Choosing moments to bound the energy of p-phenylenediamine in the Hubbard model

The molecule is C₆H₈N₂, with the SMILES Nc1ccc(N)cc1. Its eight heavy atoms, numbered in that order, have one π orbital each, and the eight bonds are 1–2–3–4–5–6, 7–8, 2–8 and 5–7. The Hamiltonian is H = −t Σ hᵢⱼ + Σ εᵢnᵢ + U Σ nᵢ↑nᵢ↓, where hᵢⱼ = Σσ (c†ᵢσ cⱼσ + h.c.) hops along a bond. Here t = 1 and U = 3, so energies are in units of t. The site energy εᵢ is −3 on nitrogens 1 and 6, and 0 elsewhere.

E₀ is the lowest energy of this finite lattice model with 10 π electrons. Which of 10 families of constraints raise a lower bound on it most cheaply?

Bounds are rounded outwards (lower ones down, upper ones up). Unless stated otherwise, gaps and percentages come from the printed numbers.

The Hückel levels are −3.3914, −3.3465, −1.7729, −1, −0.7222, 1, 1.1642 and 2.0687, so 10 free electrons close a shell below a gap of 1.7222, at a total of −20.47. With the interaction, the best determinant found, which breaks spin symmetry with |n↑ − n↓| up to 0.52, gives E₀ ≤ −10.2746, and a Lanczos vector of spin 0 over 3136 determinants gives E₀ ≤ −11.0476. Their difference, 0.7730, serves as the correlation energy.

A ground state makes the matrix ⟨A†B⟩ positive semidefinite for A, B in any list of operators, and has ⟨A†(Σnᵢ − 10)⟩ = 0, so the least ⟨H⟩ under these conditions is a lower bound. The first list has 1, cᵢσ, nᵢ, nᵢ↑nᵢ↓, cᵢ↑cᵢ↓, the spins Sᵢ and their adjoints. Averaging over spin rotations and the four permutations of the atoms that preserve H leaves 78 unknown moments, and the bound is −14.4623. No state has the optimal moments found. They make atom 2 empty, single and double with probabilities p₀ = 0.000, p₁ = 1.000 and p₂ = 0.000, for which Cauchy–Schwarz limits √(⟨h₁₂⟩² + ⟨h₂₃⟩² + ⟨h₂₈⟩²) to √(8p₁)(√p₀ + √p₂) = 0.00, yet they have √(0.458² + 1.294² + 1.294²) = 1.89.

At atom 2 the equations of motion are
  [c₂↑, H] = −c₁↑ − c₃↑ − c₈↑ + 3n₂↓c₂↑,
  [n₂↓c₂↑, H] = 3n₂↓c₂↑ − (n₂↓c₁↑ − S⁻₂c₁↓ + c†₁↓c₂↑c₂↓) − (n₂↓c₃↑ − S⁻₂c₃↓ + c†₃↓c₂↑c₂↓) − (n₂↓c₈↑ − S⁻₂c₈↓ + c†₈↓c₂↑c₂↓).
They suggest some of these 10 candidates, each taken together with adjoints, spin-rotated images and i ↔ j:
- Hubbard operators: nᵢ↓cᵢ↑ on the 8 atoms
- bond hops: c†ᵢσ cⱼσ′ on the 8 bonds
- bond pairs: cᵢσ cⱼσ′ on the 8 bonds
- spin-dressed electrons: Sᶻᵢcⱼ↑ + S⁻ᵢcⱼ↓ on the 8 bonds
- pair-dressed holes: c†ⱼ↓cᵢ↑cᵢ↓ on the 8 bonds
- electron triples: cᵢ↑cᵢ↓cⱼ↑ on the 8 bonds
- spin twists: Sᵢ×Sⱼ on the 8 bonds
- distant spin dressings: Sᶻᵢcₖ↑ + S⁻ᵢcₖ↓ on the 10 pairs i, k two bonds apart
- three-site density matrices: ρ ⪰ 0 on the 10 connected triples
- four-site density matrices: ρ ⪰ 0 on the 12 connected sets of four

Each round tries every candidate left. The table gives the share of the remaining gap that it closes, and in brackets the moments that it adds. Of those that close at least 2% and a third of the round's largest share, the best per added moment is kept. A row ends when its family is kept. We stop after five rounds. Figures for sets whose bounds aren't printed use unrounded values.

candidate | round 1 | round 2 | round 3 | round 4 | round 5
Hubbard operators | 89% (28)
bond hops | 83% (81) | 1% (76) | 9% (68) | 6% (58) | 11% (25)
bond pairs | 43% (38) | 0% (33) | 0% (30) | 0% (30) | 1% (11)
spin-dressed electrons | 0% (66) | 58% (84)
pair-dressed holes | 47% (61) | 10% (82) | 5% (122) | 6% (163) | 20% (74)
electron triples | 0% (48) | 0% (42) | 1% (39) | 0.5% (39) | 0% (12)
spin twists | 0% (10) | 0% (10) | 5% (10) | 0.1% (10) | 1% (4)
distant spin dressings | 0% (87) | 20% (103) | 36% (158)
three-site density matrices | 77% (194) | 20% (178) | 18% (149) | 11% (139) | 0% (0)
four-site density matrices | 94% (2455) | 79% (2432) | 74% (2372) | 72% (2301)

round | added | moments | largest block | seconds for the kept set | E₀ ≥ | gap/correlation energy
1 | Hubbard operators | 106 | 6 | 0.09 | −11.4273 | 49%
2 | spin-dressed electrons | 190 | 11 | 0.2 | −11.2061 | 21%
3 | distant spin dressings | 348 | 16 | 0.5 | −11.1487 | 13%
4 | four-site density matrices | 2649 | 20 | 37 | −11.0762 | 3.7%
5 | bond hops | 2674 | 20 | 39 | −11.0730 | 3.3%

The spin-dressed electrons work together with the Hubbard operators: they raise the bound by under 0.001 in round 1, but by 0.2212 in round 2. Once the Hubbard operators are in, the gain from four-site density matrices falls from 3.203 to 0.301. Leaving one family out of the final set multiplies its gap by 2.4 (Hubbard operators), 1.53 (spin-dressed electrons), 1.33 (distant spin dressings), 3.7 (four-site density matrices) and 1.13 (bond hops).

Here are some uncertified moments of the optima found, beside the symmetry-averaged trial state's. Spin correlations are left out where the energy needn't fix them yet.

moment | round 1 | round 2 | round 5 | trial state
⟨n₁⟩ | 1.899 | 1.908 | 1.907 | 1.909
⟨n₂⟩ | 1.016 | 1.014 | 1.012 | 1.011
⟨n₃⟩ | 1.043 | 1.039 | 1.040 | 1.040
⟨n₁↑n₁↓⟩ | 0.899 | 0.908 | 0.908 | 0.910
⟨n₂↑n₂↓⟩ | 0.137 | 0.156 | 0.165 | 0.166
⟨n₃↑n₃↓⟩ | 0.145 | 0.155 | 0.166 | 0.168
⟨h₁₂⟩ | 0.620 | 0.591 | 0.591 | 0.586
⟨h₂₃⟩ | 1.097 | 1.119 | 1.127 | 1.130
⟨h₃₄⟩ | 1.182 | 1.173 | 1.186 | 1.188
⟨S₁·S₂⟩ | – | −0.029 | −0.031 | −0.031
⟨S₂·S₃⟩ | – | −0.294 | −0.254 | −0.251
⟨S₃·S₄⟩ | – | −0.328 | −0.288 | −0.285

With the multipliers checked in interval arithmetic, the families kept give −11.0730 ≤ E₀ ≤ −11.0476.